Enclosing the natural occupation numbers of triplet GaAl

GaAl has a bond of 2.74 Å, with z pointing from Ga to Al. Ĥ is the Coulomb Hamiltonian of 6 electrons (38 more are frozen) in 8 orbitals: 10σ² 11σ² 12σ¹ 5π¹ of Hartree–Fock (ROHF) in cc-pVTZ, and the 4 virtual combinations closest to the STO-3G space. Its rounded integrals define a finite-basis problem, not the continuum one. Energies are in mEh, with totals counted from E(ROHF) = −2165.164 Eh. The spin-averaged Fock levels are 10σ −485 (66% on Ga), 11σ −351 (61% on Al), 12σ −102 (58% on Ga), 5π −90/109, 6π 225/262 and 13σ 386 (59% on Al). Percentages are uncertified weights of orbitals on atoms and, below, of vectors in excitations i → a of the ROHF determinant (only the largest are listed).

ψ is the lowest of 384 ³B₁ states (in C₂v), and n₁ ≥ … ≥ n₈ are the eigenvalues of its spin-summed one-electron density matrix. Given sharp floors L under its energy and β under the next level, bound them from the energies E and occupations of trial states φ: configuration interaction truncated by excitation rank. Bounds are rounded outwards. Widths are taken from the printed bounds; other table entries, intermediate steps and diagnostics use unrounded values.

As an exception, sums of occupations come from their rounded bounds. The margin (±) from Weyl's inequality is rounded up.

The second ³B₁ level (80% 11σ → 12σ), rounded down, is β = 90. A verified Cholesky factorization of Ĥ − β plus a rank-one term proves that only ψ lies below it (this step needs the whole matrix, and is not timed below). A converged Temple bound gives L ≈ −42.016. By Eckart, the angle between φ and ψ has sin²θ ≤ (E − L)/(β − L). Half of any orbital's occupation is a probability, sin²α, and no measurement separates two states by more than their angle, so α moves by at most θ. By min–max this holds for each n_k.

CISD lies 1.4393 above L, so θ ≤ arcsin √(1.4393/132.016) ≈ 0.1047. Its n₅ = 0.0335 has α = 0.1298, so ψ's lies between 2 sin²(0.1298 − θ) and 2 sin²(0.1298 + θ), in [0.001, 0.108]. Its n₂ = 1.9435 has α = 1.4019, so ψ's lies between 2 sin²(1.4019 − θ) and 2 sin²(1.4019 + θ), in [1.854, 1.992]. Weyl's inequality with the trace distance gives only n₅ = 0.0335 ± 0.209, which does not even prove it positive. The last column divides by the uncertified true n₅ = 0.0372.
φ | dimension | ms to find φ | E − L | θ ≤ | true θ (uncertified) | n₂ of φ | of ψ | n₅ of φ | of ψ | width/n₅
ROHF | 1 | <0.1 | 42.0 | 0.600 | 0.25 | 2 | [1.363, 2] | 0 | [0, 0.637] | 17
CIS | 11 | 0.1 | 37.4 | 0.562 | 0.24 | 1.9918 | [1.313, 2] | 0.0082 | [0, 0.687] | 18
CISD | 81 | 0.3 | 1.44 | 0.105 | 0.036 | 1.9435 | [1.854, 1.992] | 0.0335 | [0.001, 0.108] | 2.9
CISDT | 221 | 1 | 0.805 | 0.0782 | 0.025 | 1.9409 | [1.876, 1.983] | 0.0342 | [0.005, 0.087] | 2.2
CISDTQ | 349 | 3 | 0.00908 | 0.00830 | 0.0023 | 1.9377 | [1.931, 1.944] | 0.0371 | [0.0327, 0.0418] | 0.24
CISDTQ5 | 383 | 4 | 0.00158 | 0.00347 | 0.00090 | 1.9377 | [1.9352, 1.9401] | 0.0372 | [0.0353, 0.0391] | 0.10

With CISDTQ5's θ ≤ 0.00347:
occupation | φ's natural orbital | in φ | α | in ψ
n₁ | 94% 10σ | 1.9641 | 1.4364 | [1.9622, 1.9659]
n₂ | 94% 11σ | 1.9377 | 1.3934 | [1.9352, 1.9401]
n₃ | 100% 12σ | 1.0031 | 0.7870 | [0.996, 1.011]
n₄ | 100% 5π | 0.9933 | 0.7820 | [0.986, 1.001]
n₅ | 99% 5π | 0.0372 | 0.1367 | [0.0353, 0.0391]
n₆ | 100% 6π | 0.0268 | 0.1160 | [0.0252, 0.0284]
n₇ | 99% 6π | 0.0201 | 0.1004 | [0.0187, 0.0215]
n₈ | 100% 13σ | 0.0178 | 0.0945 | [0.0165, 0.0192]

The weak occupations, from n₅ on, add up to [0.095, 0.109], while 6 less the others gives [0.082, 0.121]. Between 0.02 and 1.98, a common rule for choosing active orbitals, lie n₁ to n₆, and n₇ remains undecided. Lowering L by 0.1 would widen n₅ to [0.023, 0.054], by 1 to [0.004, 0.099] and by 10 to [0, 0.311].

Varying Ga–Al, with new orbitals, CISDTQ5 gives:
Ga–Al | E − L | β − L | θ ≤ | n₂ of φ | of ψ | n₅ of φ | of ψ
2.40 Å | 0.000945 | 124 | 0.00277 | 1.9380 (11σ) | [1.9360, 1.9399] | 0.0378 (5π) | [0.0363, 0.0394]
2.74 Å | 0.00158 | 132 | 0.00347 | 1.9377 (11σ) | [1.9352, 1.9401] | 0.0372 (5π) | [0.0353, 0.0391]
3.20 Å | 0.00291 | 141 | 0.00455 | 1.9394 (11σ) | [1.9362, 1.9426] | 0.0374 (5π) | [0.0349, 0.0400]
3.70 Å | 0.00476 | 137 | 0.00589 | 1.9422 (11σ) | [1.9382, 1.9461] | 0.0378 (5π) | [0.0346, 0.0411]
4.40 Å | 0.00754 | 113 | 0.00817 | 1.9451 (11σ) | [1.939, 1.951] | 0.0417 (6π) | [0.0371, 0.0465]